Weighted clusters for the transverse-field Ising ferromagnet on the pendant-spin trillium lattice, J = (−1, −1), h = 4

Spins 1/2 with Pauli matrices X, Y, Z sit on the infinite trillium lattice with one extra site hanging from every site. Its 3D cell has eight sites (A1 to A4, B1 to B4), and A2(0,0,−1) is A2 shifted by (0,0,−1) cells. Each cell's 16 bonds form two symmetry classes:
class 1, J₁ = −1: A1–A2, A1–A2(0,0,−1), A1–A3, A1–A3(0,1,0), A1–A4, A1–A4(1,0,0), A2–A3, A2–A3(1,0,0), A2–A4(1,0,1), A2–A4(1,−1,1), A3–A4(0,−1,0), A3–A4(0,−1,1) (making a connected net)
class 2, J₂ = −1: A1–B1, A2–B2, A3–B3, A4–B4 (to the pendant sites, making dimers)
H = Σ J ZᵢZⱼ − h Σ Xᵢ counts each bond once, with h = 4. Bound the ground-state energy per site, e.

Bounds are rounded outwards (lower ones down, upper ones up). Gaps and percentages come from the printed numbers.

Let z₁, z₂ be the means of ⟨ZZ⟩ over each class and x(A), x(B) those of ⟨X⟩ over each letter's sites. Then e = −1.5 z₁ − 0.5 z₂ − 2x(A) − 2x(B). A site's X term anticommutes with its half of its bonds, of norm 3.5 at an A site and 0.5 at a B site. Their squares add, so e ≥ −(1/2)√(4² + 3.5²) − (1/2)√(4² + 0.5²) ≥ −4.6732.

Any state bounds e from above. These repeat a unit along the given cell vectors, perhaps with commuting or disjoint gates on top, so that interval arithmetic can evaluate them on the infinite lattice.
optimized unit | repeated by | e ≤
eight unentangled spins | (1,0,0) (0,1,0) (0,0,1) | −4.2021
eight spins with 16 commuting gates exp(−iθSᶻSᶻ), one a bond, in local axes | (1,0,0) (0,1,0) (0,0,1) | −4.2259
one 16-site cluster | (1,0,0) (0,1,1) (0,1,−1) | −4.2185
one 16-site cluster joined by two 4-site gates | (1,0,0) (0,1,1) (0,1,−1) | −4.2237

For Anderson's cluster bound, spread one cell's total couplings, −12 for z₁, −4 for z₂, −16 for x(A) and −16 for x(B), over the matching terms in a cluster, to make an operator W. Averaged over its symmetry copies, ⟨W⟩ = 8e in the ground state, so e ≥ λ/8 for its lowest eigenvalue λ. The weights can be tuned, and other terms added with weights that cancel over equivalent places, since neither changes that average. These are six of 44 clusters tried with tuned weights, each the best trade-off of bound and simplicity in its size range, except II, picked as a weaker contrast:
I, a class-2 bond with three of its six neighbours: A1, B1, A2(0,0,−1), A4(1,0,0), A2
II, a class-1 triangle with three of its 15 neighbours: A1, A2, A3, B1, B2, B3
III, A1 with six of its seven neighbours: A1, A2(0,0,−1), A4(1,0,0), A2, A3, A3(0,1,0), B1
IV, A1 with its seven neighbours: A1, B1, A2, A3, A4, A2(0,0,−1), A3(0,1,0), A4(1,0,0)
V, a class-1 bond with nine of its eleven neighbours: A1, A2, A3, A4(1,0,0), A4(1,0,1), A1(0,0,1), A2(0,0,−1), B1, B2, A3(1,0,0), A3(0,1,0)
VI, a class-1 bond with its eleven neighbours: A1, A2, A3, A4(1,0,0), A4(1,0,1), A1(0,0,1), A2(0,0,−1), A3(1,0,0), A3(0,1,0), A4, A4(1,−1,1), B1, B2

The table has certified lower bounds on e, with the number of free weights in brackets. The gap is from a row's best bound to the best trial state's energy, relative to that energy's magnitude, 4.2259.
cluster | sites | bonds by class | equal weights | tuned weights | added pair terms | added three-site terms | gap | seconds
I | 5 | 4+1 | −4.4116 | −4.3498 (6) | −4.3490 (18) | −4.3489 (42) | 2.9% | 0.2
II | 6 | 3+3 | −4.4067 | none free | none free | none free | 4.3% | <0.1
III | 7 | 7+1 | −4.3841 | −4.2923 (11) | −4.2905 (50) | −4.2902 (222) | 1.5% | 6
IV | 8 | 9+1 | −4.3657 | −4.2760 (2) | −4.2743 (4) | −4.2742 (6) | 1.1% | 0.3
V | 11 | 11+2 | −4.3740 | −4.2678 (9) | −4.2584 (55) | not run | 0.77% | 10
VI | 13 | 15+2 | −4.3532 | −4.2546 (12) | −4.2440 (80)* | not run | 0.43% | 64
A * marks a search that stopped early. On VI, tuned weights close 77% of the gap from −4.3532 and added pair terms 8.3%. The 5 sites of I beat the 6 of II by 0.0578.

Number the sites of IV from 1 to 8. Each row's terms share its weight evenly.
for | terms | equal weight | mean in a ground state of that W | tuned weight
z₁ | 1–3, 1–4, 1–5, 1–6, 1–7, 1–8 | −8 | 0.506 | −12.2
z₁ | 3–4, 5–7, 6–8 | −4 | 0.450 | 0.2
z₂ | 1–2 | −4 | 0.226 | −4
x(A) | 1 | −16/7 | 0.583 | −9.9
x(A) | 3, 4, 5, 6, 7, 8 | −96/7 | 0.821 | −6.1
x(B) | 2 | −16 | 0.974 | −16
Equal weights let x(A) be 0.583 on site 1 but 0.821 on the equivalent site 3. Tuning gives these two terms the weights −9.9 and −1.0, and both means become 0.756 in a mixture of the tuned W's lowest states. With these rounded weights, interval Cholesky factorization proves W ≥ −34.2074, so e ≥ −4.2760.

That optimum still tells apart operators that the lattice makes equivalent. Added terms equalize the set below, the best of up to four tried, using one of the two further free weights.
added terms | mean beforehand | weight
Y₁Y₃, Y₁Y₄, Y₁Y₅, Y₁Y₆, Y₁Y₇, Y₁Y₈ | −0.104 | −1.8
Y₃Y₄, Y₆Y₈, Y₅Y₇ | −0.093 | 1.8
The six earlier weights are now −15.5, 3.5, −4, −12.1, −3.9, −16. With this rounding, W ≥ −34.1964, so e ≥ −4.2746, a gain of 0.0014. The table's −4.2743 comes from a separate certificate, with all four free weights tuned to seven decimals.

The best lower bound is the table's entry for VI with added pair terms, whose certificate isn't printed. So −4.2440 ≤ e ≤ −4.2259, which is 0.0238 to 0.0419 below the unentangled state's −4.2021. Quantum Monte Carlo on 1728 sites at temperature 1/10 gives an uncertified −4.2269 ± 0.0010.
uncertified mean | optimum of cluster VI | best trial state | difference × coefficient in e
z₁ | 0.4896 | 0.5440 | −0.0816
z₂ | 0.1752 | 0.1736 | 0.0008
x(A) | 0.7283 | 0.6796 | 0.0974
x(B) | 0.9824 | 0.9820 | 0.0008
The last column adds up to 0.0174, which differs from cluster VI's gap of 0.0181 as its optimum's means are only approximate.

Retuning cluster V, without added terms, at other values of h gives these bounds, beside its uncertified means:
h | e ≥ | z₁ | z₂ | x(A) | x(B)
1 | −2.2451 | 0.98 | 0.70 | 0.15 | 0.71
2 | −2.7785 | 0.89 | 0.42 | 0.32 | 0.90
3 | −3.4581 | 0.73 | 0.27 | 0.53 | 0.96
5 | −5.1779 | 0.28 | 0.12 | 0.89 | 0.99
6 | −6.1331 | 0.19 | 0.10 | 0.94 | 1.00
8 | −8.0895 | 0.11 | 0.07 | 0.97 | 1.00
Used as a trial state at another h, the original ground state has energy e + (−0.5 x(A) − 0.5 x(B))(h − 4), which can't be below that row's bound. Since e ≤ −4.2259, h = 5 gives 0.5 x(A) + 0.5 x(B) ≤ (−5.1779 + 4.2259)/(−1) ≤ 0.952 and h = 3 gives 0.5 x(A) + 0.5 x(B) ≥ (−3.4581 + 4.2259)/1 ≥ 0.767.